Delsarte–Yudin bounds for 37 particles on the sphere S⁴ with the flat-topped repulsion exp(−(r/1.5)³)

N = 37 classical particles lie on the unit sphere in ℝ⁵, and r is the chord between two. The energy E sums exp(−(r/1.5)³) over all 666 pairs, and E₀ is its minimum. Particles may coincide.

Bounds, including those on the energy's second difference in N, are rounded outwards (lower ones down, upper ones up). Gaps and the slack on the trial come from the printed bounds, and shares of the slack are rounded so that they add up.

Write exp(−(r/1.5)³) as f(t), with t = x·y = 1 − r²/2. The zonal polynomials of S⁴ are P₁ = t, P₂ = (5t² − 1)/4, P₃ = (7t³ − 3t)/4, P₄ = (21t⁴ − 14t² + 1)/8, P₅ = (33t⁵ − 30t³ + 5t)/8, … By the addition theorem, each structure factor S_k = 1 + (2/37) Σ_pairs P_k(t) is a sum of squares. For h = Σ c_k P_k,
E = 684.5 c₀ − 18.5 h(1) + Σ_pairs (f − h) + 18.5 Σ_(k≥1) c_k S_k,
so E₀ ≥ 684.5 c₀ − 18.5 h(1) if h ≤ f and c₁, c₂, … ≥ 0. Numerically f = 0.467 + 0.514 P₁ + 0.119 P₂ − 0.0477 P₃ − 0.0347 P₄ − 0.0101 P₅ − 0.00272 P₆ + … The negative P₃ term rules out h = f.

Linear programs find h, and interval arithmetic proves h ≤ f. The dual optimum (uncertified) gives a particle w partners at each contact point t, and its first negative S_k shows the least degree worth trying next.
degree | t (w) with w ≥ 0.01 | f(t) | lower bound | next S_k ≤ −0.002 (k ≤ 20) | seconds
1 | −0.028 (36) | 0.417 | 278.12 | S₂ = −8.0 | 0.03
2 | −0.2 (30.8), 1 (5.2) | 0.332, 1 | 285.145 | – | 0.04

The best of 300 descents puts the particles on 6 sites, to within r = 0.02: 1 site holding 7 and 5 sites holding 6. Pairs of sites lie at t = −0.225 (×5), −0.187 (×10). Its S_k start 0.0017, 0.053, 10, 8.0, 3.2, 6.0. Its verified energy gives 285.145 ≤ E₀ ≤ 285.253. Random positions average 310.75, so the correlation energy (the amount that the upper bound saves) is 25.50. Relative to the correlation energy, the gap is 28% at degree 1 and 0.42% at 2.

A short certificate is exactly
h = 0.44359 + 0.4906 P₁ + 0.0658 P₂,
with h ≤ f proved on 18 subintervals. It has h(1) = 0.99999 against f(1) = 1, so E₀ ≥ 285.137. Its slack on the trial is 0.116. From unrounded values, the S_k supply 69.6% of that, including S₁ (13.7%) and S₂ (55.9%). The table shares out the rest, assigning the trial's pairs to the nearest local minimum of f − h.
t | P₁, P₂ | f | h | pairs | share of slack
−0.2 | −0.2, −0.2 | 0.33232 | 0.33231 | 570 | 29.6%
1 | 1, 1 | 1.00000 | 0.99999 | 96 | 0.8%

The same h gives E₀ ≥ 0.221795N² − 0.499995N for every N.
N | lower | trial's sites × occupancy | upper
35 | 254.199 | 5×6 + 1×5 | 254.301
36 | 269.44650 | 6×6 | 269.45430
37 | 285.137 | 1×7 + 5×6 | 285.253
38 | 301.272 | 2×7 + 4×6 | 301.447
39 | 317.850 | 3×7 + 3×6 | 318.041
With the best bounds for 37, this puts E₀(38) − 2E₀(37) + E₀(36) between 0.21 and 0.62.

Must particles come close? If all pairs have r ≥ r₀, h ≤ f is only needed there, and degree 20 gives E ≥ 285.158 for r₀ = 0.02, E ≥ 285.220 for r₀ = 0.05 and E ≥ 285.432 for r₀ = 0.1. The last exceeds the upper bound, so every ground state has a pair with r < 0.1.